An acceptor in a cubic valence band without spin–orbit coupling

The Luttinger parameters are γ₁ = 1, γ₂ = 0.3 and γ₃ = 0.35. With spin-1 matrices J, in effective atomic units, H = 1.1p² − 0.9Σ_a p_a²J_a² − 1.05Σ_(a<b) p_ap_b(J_aJ_b + J_bJ_a) − 1/r. Enclose E, the lowest level with F_z = L_z + J_z ≡ 0 mod 4 and odd parity, in the 3D continuum.

Bounds, including intermediate ones, are rounded outwards (lower ones down, upper ones up); even an exact value may get a small safety margin. Gaps and percentages come from the printed numbers.

The bands' inverse masses are 0.4 and 2.2 along [001], and 0.3 and 2.4 along [111]. The kinetic energy is ½p·Gp for a 9×9 matrix G, whose symmetric choice has eigenvalues −0.65 (×3), 1.15 (×2), 1.45 (×3) and 4.3. The momenta commute, so 0.9iε_abc J_c can be added to G_ab for free, which makes them 0.25 (×5), 0.55 (×3) and 6.1.

The kinetic energy is at least 0.1245p², and the sector's lowest Coulomb level has n = 2, so E ≥ −1/(2·0.249·2²) ≥ −0.5021. From above, the trial function r e^(−λr) with nℓ, m, spin = 2p, 1, −1 has ⟨H⟩ = 0.56λ² − 0.5λ, and λ = 0.45 gives E ≤ −0.1116.

To prove E ≥ ε, show that H − ε has no negative eigenvalue. For a share t of the kinetic energy, write H − ε = [t(p² + λ²)/2 − 1/r] + W. The bracket is diagonal in the Sturmians, which are Coulomb functions with the common exponent λ and ⟨1/r⟩ = 1. Its entries are tλn − 1, with n = radial nodes + ℓ + 1, so only the first few are negative. W is a sum of squares ‖Xψ‖². Projecting each Xψ on a few Sturmians can only lower it, and leaves a finite matrix (Bazley–Fox).

Now every square is projected on n ≤ N + 1 and ℓ ≤ max ℓ + 1. The upper bound is Rayleigh–Ritz's on n ≤ N, with its own λ, and both are checked in interval arithmetic.
N | max ℓ | functions | λ | t | lower | upper | gap/binding | seconds, given λ
2 | 1 | 3 | 1.8 | 0.24 | −0.397 | −0.3675 | 0.078 | 0.04
3 | 2 | 6 | 1.8 | 0.24 | −0.390 | −0.3676 | 0.059 | 0.05
4 | 3 | 14 | 1.8 | 0.23 | −0.3804 | −0.3720 | 0.022 | 0.05
6 | 5 | 39 | 2.5 | 0.12 | −0.37763 | −0.37682 | 0.0021 | 0.05
8 | 6 | 73 | 2.5 | 0.12 | −0.37735 | −0.37704 | 8.2e-4 | 0.06
11 | 7 | 168 | 3 | 0.083 | −0.377215 | −0.377143 | 1.9e-4 | 0.1
15 | 8 | 280 | 3 | 0.083 | −0.377198 | −0.377152 | 1.2e-4 | 0.3
21 | 9 | 628 | 4 | 0.047 | −0.3771843 | −0.3771828 | 4.0e-6 | 1
The binding energy obeys 0.3771828 ≤ −E ≤ 0.3771843, and relative gaps use its lower end. The earlier lower bound falls short of the best upper one by 33% (G's least eigenvalue).

At N = 15 and ε = −0.377198, W = ½p·(G − 0.083)p + 0.003698.

Keeping only the lowest angular momenta, at N = 15 and the same λ, with t searched afresh:
max ℓ | its weight in ψ at N = 21 (uncertified) | lower | upper
1 | 0.9835 | −0.398 | −0.3676
3 | 0.0123 | −0.3795 | −0.3722
5 | 0.0041 | −0.377274 | −0.377103

The best Ritz function's moments (uncertified), with the first trial's in brackets, are ⟨1/r⟩ ≈ 0.754 (0.225), ⟨r⟩ ≈ 1.66 (5.56), ⟨p²⟩ ≈ 2.33 (0.203) and ⟨J_z²⟩ ≈ 0.999 (1.00).

Other levels, bounded the same way:
sector | level | lower | upper | level − E ≥ | ≤
F_z ≡ 1 mod 4, even | 1 | −1.02089 | −1.02048 | −0.64371 | −0.64329
F_z ≡ 0 mod 4, even | 1 | −1.02089 | −1.02048 | −0.64371 | −0.64329
F_z ≡ 1 mod 4, odd | 1 | −0.37719 | −0.37718 | −0.00001 | 0.00001

Varying a factor on γ₂ and γ₃:
factor | binding at least | at most
0.3 | 0.15594 | 0.15595
0.6 | 0.20761 | 0.20762
0.9 | 0.31242 | 0.31245
1 | 0.37718 | 0.37719